28 strictly correlated electrons in a three-dimensional harmonic dot

In continuous three-dimensional space, 28 electrons have the angle-averaged density ρ of oscillator orbitals of unit length. By radial nodes and angular momentum, the occupations are 1 in (0, 0), 3 in (0, 1), 5 in (0, 2), 1 in (1, 0), 7 in (0, 3), 3 in (1, 1) and 8 in (0, 4). Pairs at distance d repel with w = 1/d. V is the least mean repulsion of any plan, a joint distribution of the 28 positions with density ρ.

Bounds on V are rounded outwards (lower ones down, upper ones up), and percentages come from the printed numbers unless stated otherwise.

A first bound uses only ∫r²ρ = 1·1.5 + 3·2.5 + 5·3.5 + 1·3.5 + 7·4.5 + 3·4.5 + 8·5.5 = 119. As Σ_{i<j} d² = 28Σ|r_i|² − |Σr_i|², the mean d² of the 378 pairs is at most (2/27)·119 ≈ 8.81, and since w is falling and convex in d², V is at least 378 times w at that d²: V ≥ 127.

Upper bounds. The mean number N(r) within r is 1, 2, … at r = 0.779, 0.989, 1.15, 1.27, 1.38, 1.47, 1.55, 1.63, 1.70, 1.76, 1.82, 1.88, 1.94, 1.99, 2.05, 2.10, 2.16, 2.21, 2.27, 2.33, 2.39, 2.46, 2.54, 2.62, 2.72, 2.85, 3.05. Cut ρ into 2800 thin shells of equal weight, deal them into 100 equally likely configurations, optimize each one's angles and rotate it at random. Placing electrons at N(r) = t, 1 + t, 2 + t, … for 0 < t < 1 gives V ≤ 153.074, the zigzag t, 2 − t, 2 + t, 4 − t, 4 + t, … gives 153.029, and annealing the deal gives 152.974 (22 s).

Lower bounds. Suppose w ≥ g = u(r) + u(r′) + Σ_{l≤L} K_l(r, r′) P_l(cos θ) at all radii and mutual angles θ, where each kernel K_l is positive semidefinite. Summed over all pairs and self-pairs, its term is a sum of squared multipole moments, which average at least those of ρ (zero for l > 0). So V ≥ 27∫ρu + ½∬ρρK₀ − ½Σ∫ρK_l(r, r). A semidefinite program finds g in 22 radial splines, and interval arithmetic checks it everywhere, lowering it slightly where needed. Gaps to the best plan are relative to its repulsion:
L | unknowns | V ≥ | gap | time | g at r = r′ = 2
0 | 253 | 101.803 | 33% | 4 s | 0.250
1 | 506 | 136.808 | 11% | 8 s | 0.354 + 0.169 cos θ
2 | 759 | 145.544 | 4.9% | 9 s | 0.387 + 0.218 cos θ + 0.081 P₂
3 | 1012 | 150.288 | 1.8% | 12 s | 0.411 + 0.262 cos θ + 0.134 P₂ + 0.057 P₃
4 | 1265 | 151.932 | 0.68% | 17 s | 0.424 + 0.290 cos θ + 0.175 P₂ + 0.091 P₃ + 0.032 P₄
6 | 1771 | 152.857 | 0.076% | 25 s | 0.438 + 0.319 cos θ + 0.216 P₂ + 0.132 P₃ + 0.071 P₄ + 0.031 P₅ + 0.008 P₆
8 | 2277 | 152.869 | 0.069% | 45 s | 0.439 + 0.324 cos θ + 0.222 P₂ + 0.139 P₃ + 0.077 P₄ + 0.036 P₅ + 0.013 P₆ + 0.002 P₇
Terms of g under 0.0005 in size are left out.

So 152.869 ≤ V ≤ 152.974. What follows is uncertified. In the best plan, multipole fluctuations account for 2% of the unrounded gap (l = 1), 4% (l = 2), 4% (l = 3), 3% (l = 4), 6% (l = 5), 2% (l = 6) and 5% (l = 7). The rest is any other l, w − g on the plan's pairs, and discretization.

The bound's derivative approximates the Kantorovich potential v = δV/δρ; a trap −v would balance the repulsion. The last three columns are averages over the best plan, for an electron at r and for the count within r:
r | N(r) | ρ | v − v(3.4) | r² × outward force | distance to nearest neighbour | count's variance
0.46 | 0.20 | 0.51 | 7.16 | 0.19 | 1.3 | 0.2
0.66 | 0.61 | 0.51 | 6.93 | 0.58 | 1.4 | 0.3
1.2 | 3.41 | 0.43 | 5.95 | 3.31 | 1.4 | 0.8
1.5 | 6.33 | 0.42 | 5.19 | 6.21 | 1.4 | 0.5
1.7 | 9.04 | 0.42 | 4.62 | 8.61 | 1.4 | 3.0
1.9 | 12.35 | 0.39 | 4.02 | 11.03 | 1.5 | 0.5
2.1 | 15.99 | 0.33 | 3.40 | 13.61 | 1.5 | 0.9
2.2 | 17.79 | 0.29 | 3.09 | 14.81 | 1.5 | 0.4
2.4 | 21.11 | 0.21 | 2.49 | 17.02 | 1.6 | 1.2
2.7 | 24.79 | 0.10 | 1.64 | 19.47 | 1.7 | 2.0
3.2 | 27.45 | 0.018 | 0.419 | 22.48 | 1.9 | 0.3
3.4 | 27.77 | 0.0073 | 0 | 23.22 | 2.0 | 0.2

How closely the rounded series for g follow w at r = r′ = 2:
θ | w | L = 1 | L = 2 | L = 4 | L = 8
15° | 1.915 | 0.517 | 0.670 | 0.957 | 1.142
30° | 0.966 | 0.500 | 0.626 | 0.815 | 0.892
45° | 0.653 | 0.474 | 0.561 | 0.644 | 0.653
60° | 0.500 | 0.439 | 0.486 | 0.498 | 0.498
75° | 0.411 | 0.398 | 0.411 | 0.402 | 0.410
90° | 0.354 | 0.354 | 0.347 | 0.349 | 0.353
105° | 0.315 | 0.310 | 0.298 | 0.315 | 0.314
120° | 0.289 | 0.270 | 0.268 | 0.288 | 0.288
150° | 0.259 | 0.208 | 0.249 | 0.253 | 0.258
180° | 0.250 | 0.185 | 0.250 | 0.250 | 0.250

Each program's dual is a relaxed pair distribution. In any plan 28 + 2⟨Σ_{i<j} P_l(cos θ)⟩ is a mean square, but these distributions need to keep it nonnegative only for l ≤ L:
l | L = 1 | L = 2 | L = 4 | L = 8 | plan
1 | 0.2 | 0.03 | 0.1 | 0.1 | 0.1
2 | −345 | 1.3 | 0.2 | 0.3 | 0.4
3 | 68 | −360 | 2.1 | 0.4 | 1.2
4 | 302 | 271 | 7 | 8 | 9
5 | −21 | 25 | −190 | 8 | 3
6 | −192 | 263 | 205 | 2.6 | 4